Thermal correlation of the spin-½ Heisenberg antiferromagnet on the simple cubic lattice at T = 12

The infinite simple cubic lattice has a site at each integer (x,y,z). Bonds join sites that differ by (1,0,0), (0,1,0) or (0,0,1). Each site has Pauli matrices σ = (X, Y, Z), and H is the sum of σᵢ·σⱼ over bonds. Bound ⟨Z₁Z₂⟩, where spin 1 is on the site at (0,0,0) and spin 2 is on the site at (1,0,0), in any equilibrium state at temperature T = 12 that has all of H's symmetries.

Bounds are rounded outwards (lower ones down, upper ones up), unless marked "about". Gaps come from the printed numbers.

In equilibrium no local operator a can lower the free energy, which gives the energy–entropy balance ⟨a†[H,a]⟩/T ≥ ⟨a†a⟩ ln(⟨a†a⟩/⟨aa†⟩). The right side is convex, and so at least its tangent (1 + t)⟨a†a⟩ − c⟨aa†⟩ whenever c ≥ eᵗ.

Number the nearby sites 3 = (−1,0,0), 4 = (0,1,0), 5 = (0,−1,0), 6 = (0,0,1), 7 = (0,0,−1), 8 = (2,0,0), 9 = (1,1,0), 10 = (1,−1,0), 11 = (1,0,1), 12 = (1,0,−1). Then [H, Z₁] = −2iY₁X₂ − 2iY₁X₃ + 2iX₁Y₂ + 2iX₁Y₃ − 2iY₁X₄ − 2iY₁X₅ + 2iX₁Y₄ + 2iX₁Y₅ − 2iY₁X₆ − 2iY₁X₇ + 2iX₁Y₆ + 2iX₁Y₇, and so on. Symmetry, with complex conjugation, reduces the averages needed below to m₁ = ⟨Z₁Z₂⟩, m₂ = ⟨Z₂Z₃⟩ and m₃ = ⟨Z₂Z₄⟩. Each inequality is scaled to whole numbers.

For a lower bound:
a = X₂ − X₁ − iY₁Z₂ + iZ₁Y₂ has ⟨a†a⟩ = 4 − 12m₁, ⟨aa†⟩ = 4 + 4m₁ and ⟨a†[H,a]⟩ = 16 − 168m₁ + 24m₂ + 96m₃, and with t = 1, c = 11/4 gives 13 + 63m₁ + 6m₂ + 24m₃ ≥ 0.
The positive operator (1 − X₂X₄)(1 − Y₂Y₄) gives 1 − 3m₃ ≥ 0.
The positive operator (1 − X₂X₃)(1 − Y₂Y₃) gives 1 − 3m₂ ≥ 0.
Added with weights 1, 8, 2, these make 23 + 63m₁ ≥ 0. So m₁ ≥ −23/63, about −0.365.

For an upper bound:
a = X₁X₂ + Y₁Y₂ + Z₁Z₂ has ⟨a†a⟩ = 3 − 6m₁, ⟨aa†⟩ = 3 − 6m₁ and ⟨a†[H,a]⟩ = −120m₁ + 24m₂ + 96m₃, and with t = 0, c = 1 gives −5m₁ + m₂ + 4m₃ ≥ 0.
a = X₂ − X₁ + iY₁Z₂ − iZ₁Y₂ has ⟨a†a⟩ = 4 + 4m₁, ⟨aa†⟩ = 4 − 12m₁ and ⟨a†[H,a]⟩ = −16 − 136m₁ − 8m₂ − 32m₃, and with t = −1/8, c = 23/26 gives −101 − 1985m₁ − 52m₂ − 208m₃ ≥ 0.
Added with weights 47, 1, these make −101 − 2220m₁ − 5m₂ − 20m₃ ≥ 0. As no m exceeds 1 in size, m₁ ≤ −19/555, about −0.034.

Imposing this for every a on k connected sites, at 12 equally spaced t up to ±0.6875, with stationarity and positive density matrices on k + 1 sites, is a semidefinite program. Gaps are relative to the size of a 14-site cluster's uncertified −0.088.
k | shapes of k sites | unknown averages | m₁ ≥ | m₁ ≤ | gap | time
1 | 1 | 1 | −1.000 | 0.001 | 1138% | 0.08 s
2 | 1 | 3 | −0.387 | −0.045 | 389% | 0.1 s
3 | 2 | 30 | −0.254 | −0.050 | 232% | 1 s
The short lower bound above beats the row k = 2, whose grid lacks its t = 1.

At k = 3, the range is [−0.556, 0.334] without the balance inequalities, [−0.556, −0.050] with only the negative t, [−0.255, −0.045] with only the positive t, and [−0.290, −0.050] with four t up to ±0.5625. Leaving out stationarity changes neither end by as much as 0.001. At other temperatures, with the t spaced to suit, it is [−0.026, −0.018] at T = 48, [−0.069, −0.032] at T = 24, [−0.556, −0.069] at T = 6 and [−0.556, −0.083] at T = 3.